Moment bounds for a linear bridge between formally t₂g¹ and t₂g³ ions

The cluster has eight orbitals and eight electrons, with model parameters in eV:
- ion A: orbitals xz, yz and xy at ε = 3.5, with xy raised by 0.5; U = 3, J = 0.5
- ligand L: orbitals x and y at ε = −6; U = 3, J = 0.6
- ion B: orbitals xz, yz and xy at ε = −1, with xy raised by 0.5; U = 3, J = 0.5
Each atom has Σ εᵢnᵢ + U Σ nᵢ↑nᵢ↓, plus Kanamori's (U − 5J/2)nᵢnⱼ − 2J Sᵢ·Sⱼ + J(c†ᵢ↑c†ᵢ↓cⱼ↓cⱼ↑ + h.c.) for each pair of its orbitals. The hopping −t Σσ (c†ᵢσ cⱼσ + h.c.) has t = 0.9 for A(xz)–L(x), A(yz)–L(y), B(xz)–L(x) and B(yz)–L(y).

E(S) is this finite model's lowest energy with total spin S, measured from −6.5 eV, the rounded minimum without hopping. Do high-degree operators on single atoms or bilinears between atoms give the better lower bound?

Bounds are rounded outwards (lower ones down, upper ones up, after a tiny safety margin that can shift even round values). Gaps and percentages come from the printed numbers, and those marked ≤ are rounded up.

Writing n(s) for n electrons with spin s, the interacting atoms have these lowest energies at and near their fillings:
- A: 0(0) at 0; 1(1/2) at 3.5; 2(0) at 9.5; 2(1) at 8.5
- L: 2(0) at −9.6; 2(1) at −10.8; 3(1/2) at −12; 4(0) at −12
- B: 2(0) at 0.5; 2(1) at −0.5; 3(1/2) at 3.293; 3(3/2) at 2; 4(0) at 8.719; 4(1) at 8

Without hopping, a lowest state has 1(1/2) on A, 4(0) on L and 3(3/2) on B, at 3.5 − 12 + 2. With it, numerical eigenvectors give E(0) ≤ 0.5846, E(1) ≤ −0.6925, E(2) ≤ −0.6769, E(3) ≤ 4.8084 and E(4) ≤ 13.2001. For certified lower bounds we minimize ⟨H⟩ over symmetric moments that make ⟨X†Y⟩ positive semidefinite for X and Y in one list for the whole cluster, in a state annihilated by Σnᵢ − 8, by the total Sᶻ − S and S⁺, and by operators that lead to an impossible sector. The list always has 1, c, c† and the bilinears within each atom.

One route adds the bilinears between atoms, which gives the D, Q and G conditions. The other makes each interacting atom's density matrix positive, and adds the spin-½ parts of its cubic operators c†cc and quintic ones c†c†ccc, with adjoints, in which just one orbital, a hopping one, appears an odd number of times. For example, with A's orbitals numbered in order, the commutator of c₁↑ with that atom's energy is 3.5c₁↑ + 3n₁↓c₁↑ + 1.5n₂↑c₁↑ + 2n₂↓c₁↑ − 0.5S⁻₂c₁↓ + 0.5c†₁↓c₂↓c₂↑ + 1.5n₃↑c₁↑ + 2n₃↓c₁↑ − 0.5S⁻₃c₁↓ + 0.5c†₁↓c₃↓c₃↑. Spin dressing adds Sᶻc↑ + S⁻c↓, with an ion's spin and another atom's hopping electron.

constraints | moments for each S | seconds | E(1) ≥ | E(2) ≥ | gap/|E(1)|
atomic density matrices | 235, 235 | 0.4 | −1.128 | −0.815 | 63%
those + cubic | 517, 517 | 1.1 | −0.7911 | −0.6810 | 14%
those + cubic + quintic | 2659, 2659 | 38 | −0.7750 | −0.6804 | 12%
DQG | 366, 366 | 1 | −0.6965 | −0.6774 | 0.58%
DQG + atomic density matrices | 445, 445 | 1.4 | −0.6965 | −0.6774 | 0.58%
both routes | 2797, 2797 | 43 | −0.6960 | −0.6772 | 0.51%
both + spin dressing | 3209, 3209 | 71 | −0.6958 | −0.6772 | 0.48%

For the triplet, which hopping takes down to −0.693 eV, the atomic route leaves 21 times the gap that DQG does. The trial states put the quintet 15.6 meV above the triplet, and the table proves at least 15.3 meV. These are some uncertified optimal moments for S = 1, each rounded on its own, where a hop is Σσ (c†c + h.c.).

mean of | first row | with cubic | DQG | last row | trial state, symmetrized
electrons in A(xz) | 0.606 | 0.549 | 0.535 | 0.535 | 0.534
electrons in A(xy) | 0.000 | 0.000 | 0.0004 | 0.0003 | 0.0002
electrons in L(x) | 1.894 | 1.927 | 1.942 | 1.943 | 1.944
electrons in B(xz) | 1.000 | 1.024 | 1.022 | 1.022 | 1.022
electrons in B(xy) | 1.000 | 1.000 | 1.000 | 1.000 | 1.000
spin squared on A | 1.016 | 0.844 | 0.778 | 0.777 | 0.775
spin squared on B | 3.722 | 3.621 | 3.663 | 3.663 | 3.665
hop A(xz)–L(x) | 0.683 | 0.539 | 0.466 | 0.465 | 0.461
hop L(x)–B(xz) | 0.542 | 0.362 | 0.298 | 0.298 | 0.296
spin product of A and B | −1.298 | −1.201 | −1.200 | −1.200 | −1.201

Scaling every hopping changes the comparison as follows.

S | factor | E(S) ≤ | with cubic | gap | DQG | gap
1 | 0.25 | −0.044086 | −0.0469 | 6.4% | −0.044124 | ≤0.09%
1 | 0.5 | −0.17560 | −0.1907 | 8.6% | −0.17598 | 0.22%
1 | 2 | −2.6865 | −3.133 | 17% | −2.7229 | 1.4%
1 | 4 | −9.6397 | −10.330 | 7.2% | −9.7141 | 0.77%
2 | 0.25 | −0.044021 | −0.044056 | 0.080% | −0.044026 | ≤0.02%
2 | 0.5 | −0.17459 | −0.17501 | 0.24% | −0.17463 | ≤0.03%
2 | 2 | −2.5927 | −2.6395 | 1.8% | −2.5941 | 0.054%
2 | 4 | −9.4551 | −9.5307 | 0.80% | −9.4595 | 0.047%